Bounds on the magnetization curve of the spin-1 Heisenberg antiferromagnet on the square-octagon lattice, J = (1, 1)

Spins 1 sit on the infinite square-octagon lattice (4.8²). Its 2D cell has four sites (A1 to A4), and A4(0,−1) is A4 shifted by (0,−1) cells. Each cell's six bonds form two symmetry classes:
class 1, J₁ = 1: A1–A2, A1–A3, A2–A4, A3–A4 (making squares)
class 2, J₂ = 1: A1–A4(0,−1), A2–A3(1,0) (making dimers)
H = Σ J Sᵢ·Sⱼ − h Σ Sᶻᵢ counts each bond once, with ħ = 1. Bound the ground-state energy per site e at every h ≥ 0, and the field h* at which all spins become polarized.

Decimal bounds and ranges are rounded outwards (lower ends down, upper ends up). Gaps come from the rounded bounds.

Let c₁, c₂ be the mean of ⟨S·S⟩ over each class, and m that of ⟨Sᶻ⟩. Then e = c₁ + (1/2)c₂ − hm. A piece with total spin T has Tᶻ ≤ T, so any rising line under its levels, plotted against T, is an operator inequality in Tᶻ. Averaged over the piece's symmetry copies, it holds for these means in any state. S₁, S₂, … are a piece's spins as listed, and a sum of spins shares its letter with its quantum number.

The bond A1–A2 has levels −2, −1, 1 at T = 0, 1, 2, so c₁ ≥ max[−2, 2m − 2, 4m − 3].
The bond A1–A4(0,−1) likewise gives c₂ ≥ max[−2, 2m − 2, 4m − 3].
(a) On the square {A1, A4, A2, A3} (opposite corners first), K = S₁+S₂, L = S₃+S₄ and T = K+L give K·L = (1/2)T(T+1) − (1/2)L(L+1) − (1/2)K(K+1). Its lowest level for each T is −6, −5, −3, 0, 4 at T = 0, 1, 2, 3, 4, and Tᶻ averages to 4m. So
  4c₁ ≥ max[−6, 4m − 6, 8m − 7, 12m − 9, 16m − 12].
(b) On the three-arm star {A1, A2, A3, A4(0,−1)}, K = S₂+S₃+S₄ and T = S₁+K give S₁·K = (1/2)T(T+1) − (1/2)K(K+1) − 1. Its lowest level for each T is −2, −3, −4, −1, 3 at T = 0, 1, 2, 3, 4, and Tᶻ averages to 4m. So
  2c₁ + c₂ ≥ max[−4, 12m − 10, 16m − 13].

Minimizing e under these, with c₁ ≤ 1, c₂ ≤ 1 and |m| ≤ 1, gives a broken line:
h | optimal c₁, c₂ | optimal m | e ≥
0 to 3 | −5/4, −3/2 | 1/4 | −2 − (1/4)h
3 to 5 | −3/4, −1 | 1/2 | −5/4 − (1/2)h
5 to 6 | 0, 0 | 3/4 | −(3/4)h
above 6 | 1, 1 | 1 | 3/2 − h
As e is concave in h, and its slope is at least −1, only the corners need proof, each by a positive combination of the inequalities:
  h = 0: e = (1/2)(2c₁ + c₂) ≥ −2
  h = 3: e = (1/2)(c₂ − 2m) + (c₁ − 2m) ≥ −1 − 7/4 = −11/4
  h = 5: e = (1/2)(c₂ − 4m) + (c₁ − 3m) ≥ −3/2 − 9/4 = −15/4
  h = 6: e = (c₁ − 4m) + (1/2)(c₂ − 4m) ≥ −3 − 3/2 = −9/2

Trial states give upper bounds. In the cone state the spins have azimuth 0° at A1, 180° at A2, 180° at A3, 0° at A4, advancing by 180° and 180° per cell along the axes, and one polar angle θ. So e ≤ −(3/2) sin²θ + (3/2) cos²θ − h cos θ, which is least at cos θ = (1/6)h, up to 1.
State 1 has each class-1 square at its lowest level with T = Tᶻ = 0: c₁ = −3/2, c₂ = 0 and m = 0, so e ≤ −3/2.
State 2 has all spins up: c₁ = 1, c₂ = 1 and m = 1, so e ≤ 3/2 − h.

The pieces are added one at a time below. Gaps are relative to 1.500, the size of the trial energy at h = 0. The last column is what the inequalities allow once e is at most the trial energy, before that is rounded.
h | e ≥ from bonds | with (a) | with (b) | e ≤ | gap | m over its saturated value
0 | −3.000 | −2.500 | −2.000 | −1.500 (state 1) | 33% | ≤ 0.42
1 | −3.000 | −2.500 | −2.250 | −1.583 (cone) | 44% | ≤ 0.55
2 | −3.000 | −2.500 | −2.500 | −1.833 (cone) | 44% | ≤ 0.64
3 | −3.000 | −2.750 | −2.750 | −2.250 (cone) | 33% | 0.08 to 0.75
4 | −3.500 | −3.250 | −3.250 | −2.833 (cone) | 28% | 0.20 to 0.84
5 | −4.000 | −3.750 | −3.750 | −3.583 (cone) | 11% | 0.41 to 0.92

Above h = 6 the lower bound equals the polarized state's energy, so h* ≤ 6. The cone is lower than that state up to h = 6. So h* = 6 exactly.